Ground-state bootstrap of a loop of three Josephson junctions

Superconducting islands 1 and 2 and the ground, 0, are joined by the junctions 1–0, 1–2 (area 2, flux phase π/2) and 2–0 (two pairs at a time). A junction of the default area, 1, has capacitance C and Josephson energy 0.5, in units of e²/2C. A further capacitance 0.5C joins 1–0. H = 4nᵀc⁻¹n + V, where c is the capacitance matrix in units of C, nⱼ = −i ∂/∂φⱼ counts Cooper pairs, with no cut-off, and
  V = −0.5 cos φ₁ + sin(φ₁ − φ₂) − 0.5 cos 2φ₂.
Bound the ground energy E₀ on both sides.

Bounds, including derived ones, are rounded outwards (lower ones down, upper ones up). Gaps and growth factors come from the printed numbers, and keep two significant digits.

Here c = [3.5, −2; −2, 3], so the charging energy is (24n₁² + 32n₁n₂ + 28n₂²)/13. The ground state is invariant under (φ₁, φ₂) → (−φ₁, −φ₂ + π). For an angle θ, write i[H, θ] = 2κm with [θ, m] = i, and V′ = i[m, V]. The stationarity of m sin tθ is the recursion 2κt⟨m cos tθ m⟩ = ⟨V′ sin tθ⟩ − ½κt³⟨cos tθ⟩. For instance, at t = 1:
  θ = φ₁: κ = 24/13, m = (3n₁ + 2n₂)/3, V′ = (3 sin φ₁ + 2 cos(φ₁ − φ₂) + 4 sin 2φ₂)/6
    ⟨m cos θ m⟩ = (39 − 144⟨cos φ₁⟩ + 26⟨sin φ₂⟩ − 39⟨cos 2φ₁⟩ + 26⟨sin(2φ₁ − φ₂)⟩ − 52⟨cos(φ₁ + 2φ₂)⟩ + 52⟨cos(φ₁ − 2φ₂)⟩)/576
  θ = φ₁ − φ₂: κ = 20/13, m = 0.4n₁ − 0.6n₂, V′ = 0.2 sin φ₁ + cos(φ₁ − φ₂) − 0.6 sin 2φ₂
    ⟨m cos θ m⟩ = (13⟨cos φ₂⟩ + 39⟨cos(φ₁ + φ₂)⟩ − 100⟨cos(φ₁ − φ₂)⟩ − 13⟨cos(2φ₁ − φ₂)⟩ + 65⟨sin(2φ₁ − 2φ₂)⟩ − 39⟨cos(φ₁ − 3φ₂)⟩)/400
  θ = 2φ₂: κ = 112/13, m = (4n₁ + 7n₂)/14, V′ = (2 sin φ₁ − 3 cos(φ₁ − φ₂) + 7 sin 2φ₂)/14
    ⟨m cos θ m⟩ = (91 − 39⟨sin(φ₁ + φ₂)⟩ − 1568⟨cos 2φ₂⟩ − 26⟨cos(φ₁ + 2φ₂)⟩ + 26⟨cos(φ₁ − 2φ₂)⟩ + 39⟨sin(φ₁ − 3φ₂)⟩ − 91⟨cos 4φ₂⟩)/6272

For a real periodic F, H is the local energy ε = (H exp F)/exp F plus a positive form in the operators ∂ⱼ − ∂ⱼF. Take
  F = 0.2 cos φ₁ − 0.42 sin(φ₁ − φ₂) + 0.05 cos 2φ₂
  ∂₁F = −0.2 sin φ₁ − 0.42 cos(φ₁ − φ₂)
  ∂₂F = 0.42 cos(φ₁ − φ₂) − 0.1 sin 2φ₂
  ε = (−596 − 425 cos φ₁ − 168 sin φ₂ + 120 cos 2φ₁ + 126 sin(φ₁ + φ₂) + 1150 sin(φ₁ − φ₂) − 225 cos 2φ₂ − 168 sin(2φ₁ − φ₂) + 80 cos(φ₁ + 2φ₂) − 80 cos(φ₁ − 2φ₂) − 441 cos(2φ₁ − 2φ₂) − 126 sin(φ₁ − 3φ₂) + 35 cos 4φ₂)/3250
A sum of squares proves ε ≥ −0.58, so E₀ ≥ −0.58. With more harmonics,
  F = 0.22 cos φ₁ − 0.55 sin(φ₁ − φ₂) + 0.05 cos 2φ₂ + 0.01 sin(2φ₁ − φ₂) + 0.03 cos(2φ₁ − 2φ₂)
  ε = (−18924 − 5330 cos φ₁ − 4924 sin φ₂ + 2544 cos 2φ₁ + 3300 sin(φ₁ + φ₂) + 6348 sin(φ₁ − φ₂) − 4500 cos 2φ₂ + 20 sin(2φ₁ + φ₂) − 1840 sin(2φ₁ − φ₂) + 1760 cos(φ₁ + 2φ₂) − 2288 cos(φ₁ − 2φ₂) + 352 sin(3φ₁ − φ₂) − 3125 cos(2φ₁ − 2φ₂) − 3300 sin(φ₁ − 3φ₂) + 700 cos 4φ₂ + 1298 cos(3φ₁ − 2φ₂) − 20 sin(2φ₁ − 3φ₂) − 15 cos(4φ₁ − 2φ₂) − 3300 sin(3φ₁ − 3φ₂) + 360 cos(2φ₁ − 4φ₂) + 84 sin(4φ₁ − 3φ₂) + 180 cos(4φ₁ − 4φ₂))/65000
Now ε ≥ −0.5, so E₀ ≥ −0.5.

At level L, an operator O combines products of up to L of V's exponentials, and of up to L − 1 with one nⱼ. Every state has ⟨O†O⟩ ≥ 0, and the ground state is stationary and has ⟨O†[H, O]⟩ ≥ 0 too. The least and greatest ⟨H⟩ that they allow bound E₀, by exactly checked semidefinite duals. The gap is from the lower bound to the best trial energy, relative to the energy gained from V, −E₀ ≈ 0.361.

L | operators | lower, from ⟨O†O⟩ alone | lower | upper | gap | seconds
1 | 9 | −0.619 | −0.451 | none | 0.25 | 0.07
2 | 39 | −0.3710 | −0.36142 | 0.557 | 0.0010 | 0.7
3 | 103 | −0.36164 | −0.361047937 | 0.121 | 5.0×10⁻⁸ | 21

Trial states give E₀ ≤ −0.095 (a product state) and E₀ ≤ −0.361047919 (all |nⱼ| ≤ 15). The bootstrap's upper bound can't pass about −0.067, the ground energy with n shifted by (0, 0.5), whose commutators are the same. With constraints left out at level 2:

restriction | lower | distance from the best trial energy grows by
no exponential multiplies an nⱼ | −0.373 | ×32
only multiples of one term's angle | −0.3651 | ×11
⟨O†[H, O]⟩ ≥ 0 only at level 1, stationarity kept | −0.3690 | ×21
no new operator uses φ₁ − φ₂ | −0.408 | ×130
no new operator uses 2φ₂ | −0.3672 | ×17

The constraints bound other means too. The last two columns are uncertified.

mean of | certified at level 2, with ⟨H⟩ ≤ the trial energy | an optimum of ⟨O†O⟩ ≥ 0 at level 1 | product state
cos φ₁ | [0.247, 0.262] | 0.48 | 0.31
sin(φ₁ − φ₂) | [−0.508, −0.491] | −0.60 | −0.036
cos 2φ₂ | [0.0536, 0.0570] | 0.25 | 0.052
n₁² | [0.166, 0.178] | 0.17 | 0.049
n₁n₂ | [−0.146, −0.134] | −0.12 | 0 within 10⁻⁴
n₂² | [0.143, 0.155] | 0.15 | 0.014

O = −0.9 sin φ₁ + cos(φ₁ − φ₂) has zero mean, ⟨O[H, O]⟩ ≤ 1.481 and ⟨O²⟩ ≥ 0.817, so E₁ − E₀ ≤ 1.813 (diagonalization gives 1.521). Second-order perturbation theory gives −0.4072, which is provably too low.